Weighted clusters for the spin-1/2 Heisenberg model on a bond-depleted diamond lattice, J = (1, 1, 1, 1)

Spins 1/2 sit on an infinite diamond lattice with 3/8 of its bonds removed. Its 3D cell has eight sites (A1 to A4, B1 to B4), and A4(0,0,−1) is A4 shifted by (0,0,−1) cells. Each cell's ten bonds form four symmetry classes:
class 1, J₁ = 1: A1–B1, A2–B4, A3–B3, A4–B2 (making dimers)
class 2, J₂ = 1: A1–A2, A3–A4 (making dimers)
class 3, J₃ = 1: A1–A4(0,0,−1), A2–A3 (making dimers)
class 4, J₄ = 1: B1–B4(0,−1,0), B2–B3(1,1,0) (making dimers)
H = Σ J Sᵢ·Sⱼ counts each bond once, with ħ = 1. Bound the ground-state energy per site, e.

Bounds are rounded outwards (lower ones down, upper ones up). Unless stated otherwise, gaps and percentages come from the printed numbers.

Let c₁, c₂, c₃, c₄ be the means of ⟨S·S⟩ over each class. Then e = 0.5 c₁ + 0.25 c₂ + 0.25 c₃ + 0.25 c₄. Adding angular momenta shows c₁ + c₄ ≥ −1 on a two-arm star (B1, A1, B4(0,−1,0)) and c₁ + c₂ + c₃ ≥ −5/4 on a three-arm star (A1, A2, B1, A4(0,0,−1)). Multiplying by 0.25 and 0.25 and summing gives e ≥ −0.5625.

Any state bounds e from above. These repeat a unit along the given cell vectors, perhaps with commuting or disjoint gates on top, so that interval arithmetic can evaluate them on the infinite lattice.
optimized unit | repeated by | e ≤
eight unentangled spins | (1,0,0) (0,1,0) (0,0,1) | −0.3125 + 10⁻⁶
eight spins with 10 commuting gates exp(−iθSᶻSᶻ), one a bond, in local axes | (1,0,0) (0,1,0) (0,0,1) | −0.4602
one 16-site cluster | (1,2,0) (1,0,0) (0,0,1) | −0.4481
one 16-site cluster joined by two 4-site gates | (1,1,−1) (1,0,0) (0,1,1) | −0.4808

For Anderson's cluster bound, spread one cell's total couplings, 4 for c₁, 2 for c₂, 2 for c₃ and 2 for c₄, over the matching terms in a cluster, to make an operator W. Averaged over its symmetry copies, ⟨W⟩ = 8e in the ground state, so e ≥ λ/8 for its lowest eigenvalue λ. The weights can be tuned, and other terms added with weights that cancel over equivalent places, since neither changes that average. These are five of 46 clusters tried with tuned weights, each the best trade-off of bound and simplicity in its size range, except IV, picked as a weaker contrast:
I, B1 with its two neighbours and four further sites: B1, A1, B4(0,−1,0), A2(0,−1,0), A2, A4(0,0,−1), A3(0,0,−1)
II, a class-1 bond with its three neighbours and four further sites: A1, B1, A2, A4(0,0,−1), B4(0,−1,0), A3(0,0,−1), A2(0,−1,0), B2(0,0,−1), B4
III, B1 with its two neighbours and eight further sites: B1, A1, B4(0,−1,0), A2(0,−1,0), A2, A4(0,0,−1), A3(0,0,−1), A3, A3(0,−1,0), B2(0,0,−1), B4
IV, a class-3 bond with its four neighbours and six further sites: A1, A4(0,0,−1), A2, A3(0,0,−1), B1, B2(0,0,−1), B4, B3(0,0,−1), A3, A2(0,0,−1), B4(0,−1,0), B3(1,1,−1)
V, B1 with its two neighbours and ten further sites: B1, A1, B4(0,−1,0), A2(0,−1,0), A2, A4(0,0,−1), A1(0,−1,0), A3(0,0,−1), A3, A3(0,−1,0), B2(0,0,−1), B4, B3

The table has certified lower bounds on e, with the number of free weights in brackets. The gap is from a row's best bound to the best trial state's energy, relative to that energy's magnitude, 0.4808.
cluster | sites | bonds by class | equal weights | tuned weights | added pair terms | added four-site terms | gap | seconds
I | 7 | 2+2+1+1 | −0.5624 | −0.5290 (2) | −0.5251 (4) | none free | 9.2% | <0.1
II | 9 | 4+2+1+1 | −0.5546 | −0.5238 (4) | −0.5188 (10) | −0.5187 (28) | 7.9% | 0.2
III | 11 | 4+2+3+1 | −0.5524 | −0.5154 (6) | −0.5080 (18) | not run | 5.7% | 0.6
IV | 12 | 4+2+3+2 | −0.5408 | −0.5207 (2) | −0.5166 (6) | not run | 7.4% | 0.5
V | 13 | 5+3+3+1 | −0.5689 | −0.5114 (8) | −0.5041 (30) | not run | 4.8% | 7
On V, tuned weights close 65% of the gap from −0.5689 and added pair terms 8.3%. The 11 sites of III beat the 12 of IV by 0.0086.

Number the sites of V from 1 to 13. Each row's terms share its weight evenly.
for | terms | equal weight | mean in a ground state of that W | tuned weight
c₁ | 1–2 | 0.8 | −0.187 | 2
c₁ | 3–4 | 0.8 | −0.161 | 1.2
c₁ | 5–12 | 0.8 | −0.600 | 0.4
c₁ | 6–11 | 0.8 | −0.499 | 0.4
c₁ | 9–13 | 0.8 | −0.706 | 0
c₂ | 2–5 | 2/3 | −0.307 | 1.3
c₂ | 4–7 | 2/3 | −0.483 | 0.3
c₂ | 6–8 | 2/3 | −0.403 | 0.4
c₃ | 2–6 | 2/3 | −0.306 | 1.3
c₃ | 4–10 | 2/3 | −0.483 | 0.3
c₃ | 5–9 | 2/3 | −0.192 | 0.4
c₄ | 1–3 | 2 | −0.690 | 2
Equal weights let c₁ be −0.706 on 9–13 but −0.161 on the equivalent 3–4. Tuning gives these two terms the weights 0 and 1.2, and both means become −0.389 in a mixture of the tuned W's lowest states. For total Sᶻ = 1/2, 3/2, 5/2, 7/2, 9/2, W's lowest levels are −4.0924, −4.0924, −4.0924, −3.5840, −2.9614, and no other sector goes below the least of them. With these rounded weights, interval Cholesky factorization proves W ≥ −4.0924, so e ≥ −0.5116. The table's −0.5114 comes from a separate certificate, with the weights tuned to seven decimals.

That optimum still tells apart operators that the lattice makes equivalent. Added terms equalize the sets (a), (b) and (c) in turn, each the best of up to four tried, using ten of the 22 further free weights.
set | added terms | mean just before its turn | weight
(a) | S·S on 1–5 | 0.169 | −0.007
(a) | S·S on 2–12 | 0.177 | −0.083
(a) | S·S on 3–7 | 0.165 | −0.206
(a) | S·S on 8–11 | 0.250 | 0.296
(b) | S·S on 1–6 | 0.164 | −0.055
(b) | S·S on 2–11 | 0.173 | −0.04
(b) | S·S on 3–10 | 0.164 | −0.198
(b) | S·S on 5–13 | 0.209 | 0
(b) | S·S on 9–12 | 0.248 | 0.293
(c) | S·S on 2–8 | 0.167 | −0.223
(c) | S·S on 2–9 | 0.167 | −0.266
(c) | S·S on 5–6 | 0.179 | 0.252
(c) | S·S on 7–10 | 0.250 | 0.237
The twelve earlier weights are now 2.006, 1.095, 0.434, 0.465, 0, 1.268, 0.321, 0.411, 1.296, 0.323, 0.381, 2. With this rounding, W ≥ −4.0339, so e ≥ −0.5043, a gain of 0.0073. With unrounded weights, the three steps bring 37.5%, 34.9% and 27.6% of the gain. The table's −0.5041 comes from a separate certificate, with all 30 free weights tuned to seven decimals.

The best lower bound is the table's entry for V with added pair terms, whose certificate isn't printed. So −0.5041 ≤ e ≤ −0.4808, which is 0.1683 to 0.1916 below the unentangled state's −0.3125. Quantum Monte Carlo on 1024 sites at temperature 1/40 gives an uncertified −0.4866 ± 0.0001, 75% of the way from the lower bound to the upper.
uncertified mean | optimum of cluster V | best trial state | difference × coefficient in e
c₁ | −0.3886 | −0.3762 | 0.0062
c₂ | −0.3642 | −0.3307 | 0.0084
c₃ | −0.3641 | −0.3442 | 0.0050
c₄ | −0.5108 | −0.4961 | 0.0037
The last column adds up to 0.0233, which is cluster V's gap.

Retuning cluster V, without added terms, at other values of J₄ gives these bounds, beside its uncertified means:
J₄ | e ≥ | c₁ | c₂ | c₃ | c₄
0.25 | −0.4399 | −0.59 | −0.27 | −0.26 | −0.20
0.5 | −0.4567 | −0.52 | −0.31 | −0.30 | −0.33
0.75 | −0.4812 | −0.45 | −0.35 | −0.34 | −0.44
1.25 | −0.5455 | −0.34 | −0.40 | −0.40 | −0.57
1.5 | −0.5825 | −0.30 | −0.41 | −0.41 | −0.61
2 | −0.6619 | −0.23 | −0.43 | −0.43 | −0.66
Used as a trial state at another J₄, the original ground state has energy e + (0.25 c₄)(J₄ − 1), which can't be below that row's bound. Since e ≤ −0.4808, J₄ = 2 gives c₄ ≥ (−0.6619 + 0.4808)/0.25 ≥ −0.725 and J₄ = 0.25 gives c₄ ≤ (−0.4399 + 0.4808)/(−0.1875) ≤ −0.218.